Temple and Schur bounds for Cr₄Fe as a bow tie

Site 1 is Fe³⁺ (s = 5/2); sites 2, 3, 4, 5 are Cr³⁺ (s = 3/2). H = Σ J Sᵢ·Sⱼ over 6 bonds (model values, cm⁻¹):
J = 16 on 4–5
J = 12 on 1–5
J = 10 on 1–2, 1–3, 1–4, 2–3
Bound E(S), the lowest energy of total spin S, and find the ground state's spin.

Bounds are rounded outwards (lower ones down, upper ones up), and the squared elements w and the terms of Schur's sum are rounded up. Errors and differences come from the printed numbers.

With S(…) summing spins, H is H₀ = 10 S₂·S₃ + 16 S₄·S₅ + 10 S₁·S(2,3,4,5) plus V = 2 S₁·S₅. If S(2,3), S(4,5) and S(2,3,4,5) have spins a, b and c, H₀ has Kambe's levels ε = 5 a(a+1) + 8 b(b+1) − 5 c(c+1) + 5 S(S+1) − 141.25. Also 2 S₁·S₅ ≥ −2×(3/2)×(5/2 + 1) = −10.5.

By Weyl, a sector's nth level is at least its nth ε − 10.5; ρ is this bound for n = 2. Its first Kambe state has ⟨H⟩ = η ≥ E, where each bond of V adds J × projection factors × the dot product of the groups it joins. V's squared elements w to other states follow from 6j symbols, and only nonzero ones are listed. Temple gives E ≥ η − Σw/(ρ − η) if η < ρ. The Schur complement gives E ≥ L if L < ρ and Σ w/(ε − 10.5 − L) ≤ η − L.

S = 1/2, 21 multiplets: (a, b, c) = (2, 1, 3) at ε = −151.5, (1, 1, 2) at −141.5, (1, 2, 3) at −139.5, (2, 0, 2) at −137.5, …
  η = −151.5 + 2×(1/6)×(−10) = −929/6, between −154.8334 and −154.8333, and ρ = −152.
  To (2, 0, 2) at −137.5: w = 2²×35/48 < 2.917
  To (2, 1, 2) at −121.5: w = 2²×7/72 < 0.3889
  To (2, 2, 3) at −119.5: w = 2²×10/3 < 13.34
  To (2, 2, 2) at −89.5: w = 2²×1/30 < 0.1334
  Temple: E ≥ −154.8334 − 16.7793/2.8333 ≥ −160.756.
  Schur: L = −155.747 works, as 2.917/7.747 + 0.3889/23.747 + 13.34/25.747 + 0.1334/55.747 ≤ 0.3766 + 0.0164 + 0.5182 + 0.0024 = 0.9136 ≤ 0.9136.

S = 3/2, 36 multiplets: (a, b, c) = (3, 1, 4) at ε = −146.5, (2, 2, 4) at −144.5, (2, 1, 3) at −136.5, (1, 1, 2) at −126.5, …
  η = −146.5 + 2×(1/8)×(−25/2) = −149.625, and ρ = −155.
  To (3, 0, 3) at −122.5: w = 2²×675/448 < 6.027
  To (3, 2, 4) at −114.5: w = 2²×225/64 < 14.07
  To (3, 1, 3) at −106.5: w = 2²×405/1792 < 0.9041
  To (3, 2, 3) at −74.5: w = 2²×45/448 < 0.4018
  Temple fails, as η ≥ ρ.
  Schur: L = −155.001 works, as 6.027/22.001 + 14.07/30.001 + 0.9041/38.001 + 0.4018/70.001 ≤ 0.274 + 0.469 + 0.0238 + 0.0058 = 0.7726 ≤ 5.376. Only L < ρ stops L from rising, although V doesn't couple the first state to the second.

S = 5/2, 43 multiplets: (a, b, c) = (3, 2, 5) at ε = −139.5, (3, 1, 4) at −121.5, (2, 3, 5) at −121.5, (2, 2, 4) at −119.5, …
  η = −139.5 + 2×(1/5)×(−15) = −145.5, and ρ = −132.
  To (3, 1, 4) at −121.5: w = 2²×11/6 < 7.334
  To (3, 3, 5) at −91.5: w = 2²×9/8 = 4.5
  To (3, 2, 4) at −89.5: w = 2²×11/24 < 1.834
  To (3, 3, 4) at −41.5: w = 2²×1/48 < 0.08334
  Temple: E ≥ −145.5 − 13.75134/13.5 ≥ −146.519.
  Schur: L = −146.161 works, as 7.334/14.161 + 4.5/44.161 + 1.834/46.161 + 0.08334/94.161 ≤ 0.518 + 0.1019 + 0.0398 + 0.0009 = 0.6606 ≤ 0.661.

Diagonalization certifies −155.43251 ≤ E(1/2) ≤ −155.43250. Errors from that upper end, relative to η − E ≈ −154.8333 + 155.4325 = 0.5992, with Schur and Ritz keeping the lowest Kambe states exactly:
  Weyl: ≥ −162 (1096%)
  Temple: ≥ −160.756 (888%)
  1 to 3 states: ≥ −155.747 (52%), ≤ −154.8333 (100%)
  5 states: ≥ −155.521 (15%), ≤ −154.999 (72%)
  9 states: ≥ −155.43304 (0.090%), ≤ −155.4278 (0.78%)
  16 states: ≥ −155.43251 (<0.01%), ≤ −155.43248 (<0.01%)
Second-order perturbation theory, −154.8333 − 2.917/14 − 0.3889/30 − 13.34/32 − 0.1334/62 ≈ −155.474, is too low by 6.9% of η − E.

For other spins Weyl gives E(7/2) ≥ −127 from (3, 3, 6), E(9/2) ≥ −82 from (3, 3, 6), E(11/2) ≥ −27 from (3, 3, 6), and no less for the rest. So S = 1/2 is lowest, by between −155.001 + 155.4325 = 0.4315 and −149.625 + 155.43251 = 5.80751 cm⁻¹.